Dicke model of 2 + 1 qubits with a diamagnetic term

Qubits with Pauli matrices X, Y, Z form groups of N = 2 and 1, and Σₛ sums over group s. They couple to an untruncated mode through q = a + a† and yₛ = ΣₛXᵢ/√Nₛ. In units of a's quantum,
H = a†a + 0.25Σ₁Zᵢ + 2Σ₂Zᵢ + 0.1q² + 0.5qy₁ + 0.4qy₂.
Enclose the ground energy E over all spin sectors, and ⟨q²⟩.

Bounds are rounded outwards (lower ones down, upper ones up), and product states' energies are rounded up. Gaps come from the printed numbers.

With |A|² = A†A, a†a = |a − a†|²/4 + q²/4 − 1/2, so the commuting coordinates x = (q, y₁, y₂) have the potential xᵀKx/4, with K = [1.4, 1, 0.8; 1, 0, 0; 0.8, 0, 0]. The qubits' splittings are Δ = 0.5, 4. If each group were an oscillator (Holstein–Primakoff), the squared frequencies would be the eigenvalues of diag(1, 0.5, 4)(K + diag(0, 0.5, 4)), so z³ − 17.65z² + 23.69z + 3.04 = 0 and z ≈ −0.118, 1.59, 16.2. A negative root means that ⟨X⟩ = 0 is unstable at large N, so there is no estimate. A product state with ⟨X⟩ = 0.784, 0.176, and each mode in its best Gaussian state, gives E ≤ −2.466. Ritz's method on 186 permutation-symmetric states about ⟨X⟩ = 0 gives E ≤ −2.614, a gain of C ≈ 0.148.

From below, subtract |A|²/4 for one operator A on each mode and each qubit, as if the ground state were a Gaussian in x.
For a: A = (a − a†) + 1.077q + 0.729y₁ + 0.162y₂. Its commutator leaves (1.077 − 1)/2 = 0.0385.
For a qubit of group 1: A = −icY + 0.957(X − y₁/√2) + (0.375q + 0.616y₁ − 0.014y₂)/√2. Its own X has the weight 0.957 + (0.616 − 0.957)/2 = 0.7865, so c = 0.5/0.7865 ≈ 0.635728 makes the commutator supply 0.25Z. In the sum over the group, Σ(X − y/√N)² = N − y² and its cross terms cancel, so the group costs 2(c² + 0.957²)/4 ≤ 0.66.
For the single qubit: A = −icY + 0.312q − 0.054y₁ + 2.025y₂, with c = 4/2.025. Adding 2.032²(y₂² − 1)/4 = 0 makes its cost (c² + 2.032²)/4 ≤ 2.008.
Let W's rows be the linear forms in x that end each A. What is left of K is
K + diag(0, 0.957², 2.032²) − WᵀW = [0.002102, 0.000715, −0.001024; 0.000715, 0.002036, −0.000124; −0.001024, −0.000124, 0.001959].
That is positive semidefinite, with the nonzero pivots 0.0021, 0.0018, 0.0014, so E ≥ 0.0385 − 0.66 − 2.008 = −2.6295.

With more digits, and with parts of W left out:
restriction | lower bound | gap/C | time
no x in the mode's A (adiabatic) | −3.058 | 3.0 | 10 ms
W diagonal | −3.561 | 6.4 | 10 ms
no q in the qubits' A | −2.758 | 0.97 | 10 ms
no y in the mode's A | −2.875 | 1.8 | 10 ms
no restriction | −2.628 | 0.095 | 10 ms

Re-optimized squares give H + 0.05q² ≥ −2.553 and H − 0.05q² ≥ −2.722. Subtracting E ≤ −2.614 and dividing shows 1.22 ≤ ⟨q²⟩ ≤ 2.16 in the ground state, where a's vacuum has 1.

With one thing changed, and C taken afresh in each row:
change | product state's ⟨X⟩ | its energy | oscillator estimate | E | gap/C
mode–qubit couplings × 0.25 | 0, 0 | −2.408392 | −2.418144 | [−2.418047, −2.418033] | 0.0015
× 0.5 | 0, 0 | −2.40839 | −2.45160 | [−2.44938, −2.44907] | 0.0076
× 0.75 | 0, 0 | −2.4083 | −2.5402 | [−2.5115, −2.5090] | 0.025
× 1.5 | 0.97, 0.494 | −3.023 | unstable | [−3.173, −3.107] | 0.79
× 2 | 0.992, 0.754 | −4.159 | unstable | [−4.289, −4.201] | 2.1
each N × 4 | 0.784, 0.176 | −10.140 | unstable | [−10.308, −10.256] | 0.45
each N × 20 | 0.784, 0.176 | −51.067 | unstable | [−51.231, −51.147] | 1.1